A particle in a wavy disc with the harmonics 3 and 5

A hard wall follows (0.8ρ cos t, ρ sin t), with ρ = 1 + 0.1 cos 3t − 0.1 cos 5t. Bound the lowest eigenvalue λ of the continuum −∇² inside.

Bounds, including those on the sums u and v, are rounded outwards (lower ones down, upper ones up). Percentages come from the printed bounds.

The area is 0.808π, so Faber–Krahn gives λ ≥ 7.157. In polar coordinates, these two sums solve −∇²ψ = k²ψ exactly, for k = 2.71 and 2.93:

u = J₀(2.71r) + 0.06 J₁(2.71r) cos θ − 0.32 J₂(2.71r) cos 2θ + 0.26 J₃(2.71r) cos 3θ + 0.02 J₄(2.71r) cos 4θ − 7.1 J₅(2.71r) cos 5θ
v = J₀(2.93r) + 0.07 J₁(2.93r) cos θ − 0.08 J₂(2.93r) cos 2θ + 0.16 J₃(2.93r) cos 3θ − 0.27 J₄(2.93r) cos 4θ − 4.2 J₅(2.93r) cos 5θ

Along the part of the wall that symmetry doesn't repeat, with each term rounded to three decimals and left out if that gives zero:

t | r, θ | u on the wall | v on the wall
0° | 0.800, 0.0° | 0.128 + 0.034 − 0.124 + 0.041 + 0.001 − 0.073 = 0.007 | 0.032 + 0.037 − 0.034 + 0.030 − 0.016 − 0.061 = −0.012
15° | 0.851, 18.5° | 0.052 + 0.031 − 0.106 + 0.027 + 0.004 = 0.008 | −0.046 + 0.033 − 0.028 + 0.020 − 0.005 + 0.004 = −0.022
30° | 0.928, 35.8° | −0.056 + 0.024 − 0.045 − 0.017 − 0.001 + 0.142 = 0.047 | −0.151 + 0.025 − 0.012 − 0.012 + 0.021 + 0.119 = −0.010
45° | 0.906, 51.3° | −0.025 + 0.019 + 0.031 − 0.049 − 0.001 + 0.029 = 0.004 | −0.121 + 0.020 + 0.008 − 0.035 + 0.022 + 0.025 = −0.081
60° | 0.811, 65.2° | 0.112 + 0.014 + 0.082 − 0.041 − 0.064 = 0.103 | 0.015 + 0.015 + 0.022 − 0.030 + 0.003 − 0.054 = −0.029
75° | 0.823, 77.9° | 0.094 + 0.007 + 0.117 − 0.026 + 0.001 − 0.072 = 0.121 | −0.003 + 0.008 + 0.032 − 0.019 − 0.012 − 0.061 = −0.055
90° | 1.000, 90.0° | −0.147 + 0.151 + 0.002 = 0.006 | −0.235 + 0.039 − 0.033 = −0.229
105° | 1.153, 102.1° | −0.299 − 0.004 + 0.142 + 0.051 + 0.002 + 0.315 = 0.207 | −0.360 − 0.003 + 0.034 + 0.035 − 0.033 + 0.256 = −0.071
120° | 1.097, 114.8° | −0.251 − 0.009 + 0.101 + 0.076 + 0.244 = 0.161 | −0.324 − 0.008 + 0.025 + 0.053 + 0.007 + 0.200 = −0.047
135° | 0.906, 128.7° | −0.025 − 0.019 + 0.031 + 0.049 − 0.001 − 0.029 = 0.006 | −0.121 − 0.020 + 0.008 + 0.035 + 0.022 − 0.025 = −0.101
150° | 0.780, 144.2° | 0.158 − 0.028 − 0.038 + 0.012 − 0.001 − 0.065 = 0.038 | 0.063 − 0.031 − 0.010 + 0.009 + 0.012 − 0.055 = −0.012
165° | 0.778, 161.5° | 0.161 − 0.032 − 0.096 − 0.022 − 0.003 = 0.008 | 0.066 − 0.036 − 0.026 − 0.016 − 0.004 − 0.002 = −0.018
180° | 0.800, 180.0° | 0.128 − 0.034 − 0.124 − 0.041 + 0.001 + 0.073 = 0.003 | 0.032 − 0.037 − 0.034 − 0.030 − 0.016 + 0.061 = −0.024

A fine grid with a bound on the second derivative proves u ≥ 0.0015 and v ≤ −0.0059 on the whole wall. As v(0) = 1, a nodal domain of v lies inside, so λ ≤ 2.93² = 8.5849. If u were negative somewhere inside, that nodal domain would have the level 2.71², and so by Faber–Krahn an area of at least 0.7874π. For r ≤ 0.2, |Jₘ(x)| ≤ (x/2)ᵐ/m! gives u ≥ J₀(0.542) − 0.029 > 0. The remaining area 0.768π is too small. So u is positive, and by Barta λ ≥ 2.71² = 7.3441. Linear programs for the coefficients, which must leave a margin for the gaps in the grid, give:

highest order | lower | upper | gap/upper | time
0 | 4.29 | 9.80 | 56% | 0.2 s
1 | 4.69 | 9.43 | 50% | 0.3 s
2 | 6.13 | 9.38 | 35% | 0.3 s
4 | 6.27 | 9.27 | 32% | 0.3 s
7 | 7.38 | 8.44 | 13% | 0.5 s
11 | 7.64 | 8.19 | 6.7% | 0.7 s
17 | 7.78 | 8.05 | 3.4% | 1.4 s

The best lower bound, 7.78, beats Faber–Krahn by 8.7%.